Lower bounds from spin-reflection positivity for an octagonal prism in the attractive Hubbard model

The 16 sites have one orbital each, and the 24 bonds are 1–2–…–8, 9–10–…–16, 1–8, 1–9, 2–10, 3–11, 4–12, 5–13, 6–14, 7–15, 8–16 and 9–16. The Hamiltonian is H = −t Σ hᵢⱼ + U Σ nᵢ↑nᵢ↓, where hᵢⱼ = Σσ (c†ᵢσ cⱼσ + h.c.) hops along a bond. Here t = 1 and U = −6, so energies are in units of t.

E(N) is the lowest energy of this finite lattice model with N electrons. We certify E(4) and its even neighbours.

Bounds are rounded outwards (lower ones down, upper ones up), unless marked ≈. Differences and percentages come from the printed numbers, and errors marked < are rounded up.

Every multiplet of 4 electrons has a state with two of each spin. Its amplitudes form a 120×120 matrix W, indexed by the up and down occupations a and b. H acts as L(W) = TW + WT + D∘W, where T is the one-body operator for two spinless fermions, ∘ multiplies entries and D(a, b) = −6a·b. So D is minus a Gram matrix.

Replacing a Hermitian W by |W| can't raise that term and changes no other, so some lowest state has W₀ ⪰ 0 (Lieb). If W ≻ 0 and L(W) ⪰ eW, then E(4) tr(W₀W) = tr(W₀L(W)) ≥ e tr(W₀W). This matrix form of Barta's bound needs only 120×120 factorizations for 14,400 amplitudes. The one-electron levels are ±3, ±2.414 (twice), ±1 (three times) and ±0.414 (twice). W = 1 has L(W) = 2T − 12, so the lowest two give e ≈ 2×(−5.414) − 12 = −22.828. The best determinant found gives −14.15662 and a converged Lanczos vector −15.84431. Errors below are measured from the latter, as shares of the correlation energy between the two, 1.68769.

The matrix exp(−βT) is a number-projected BCS state, and multiplying its entries by exp(−gD), a Gutzwiller factor, keeps it positive. With tr W² = 1 and δ = 10⁻⁷ added to the diagonal, the largest e and the Rayleigh quotient bracket E(4) (a dash is below −100):

β | g = 0 | g = 0.05 | g = 0.1 | g = 0.2 | g = 0.3
0.15 | [−19.2, −14.5] | [−19.9, −14.0] | [−20.5, −13.6] | [−21.4, −12.9] | [−22.0, −12.5]
0.3 | [−20.2, −15.44] | [−17.9, −15.17] | [−18.7, −14.6] | [−20.1, −13.7] | [−21.2, −13.0]
0.4 | [−35, −15.49] | [−16.9, −15.52] | [−17.8, −15.17] | [−19.4, −14.1] | [−20.7, −13.2]
0.7 | [–, −14.7] | [−27, −15.53] | [−16.36, −15.73] | [−17.8, −14.99] | [−19.4, −13.9]
1.5 | [–, −13.3] | [−40, −14.4] | [−24.0, −15.22] | [−18.5, −15.49] | [−18.5, −14.5]
3 | [–, −12.8] | [−47, −13.8] | [−30, −14.7] | [−23.2, −15.39] | [−23.5, −14.7]

The best lower bound here, at β = 0.7 and g = 0.1, errs by 31%, and the best upper bound, at the same point, by 6.8%. Lanczos vectors grown from W = 1 needn't be positive, so δ is tuned for their lower bounds.

steps | least eigenvalue of W | δ | E(4) ≥ | error | E(4) ≤ | error
4 | 0.002 | 0.03 | −16.88 | 61% | −15.597 | 15%
8 | 0.006 | 0.01 | −16.53 | 41% | −15.814 | 1.8%
12 | 0.004 | 0.003 | −16.43 | 35% | −15.8421 | 0.13%
16 | 0.004 | 0.001 | −15.922 | 4.6% | −15.84427 | 0.0024%
24 | 0.004 | 3×10⁻⁶ | −15.8454 | 0.065% | −15.84431 | <0.0006%

After 50 Lanczos steps, W's eigenvalues begin 0.457, 0.457, 0.231, 0.204 and 0.180. With δ = 10⁻⁷ it proves −15.84433 ≤ E(4) ≤ −15.84431, in 0.05 s. Other sectors go the same way.

N | size of W | free electrons | E(N) ≥ | E(N) ≤ | E(N) − E(N − 2)
2 | 16 | −6.000 | −7.9949 | −7.9948 | –
4 | 120 | −10.828 | −15.8444 | −15.8443 | [−7.8496, −7.8494]
6 | 560 | −15.656 | −23.4315 | −23.4314 | [−7.5872, −7.5870]

So at N = 4 the next pair costs 0.2622 to 0.2626 more than the last, against 0.000 for free electrons.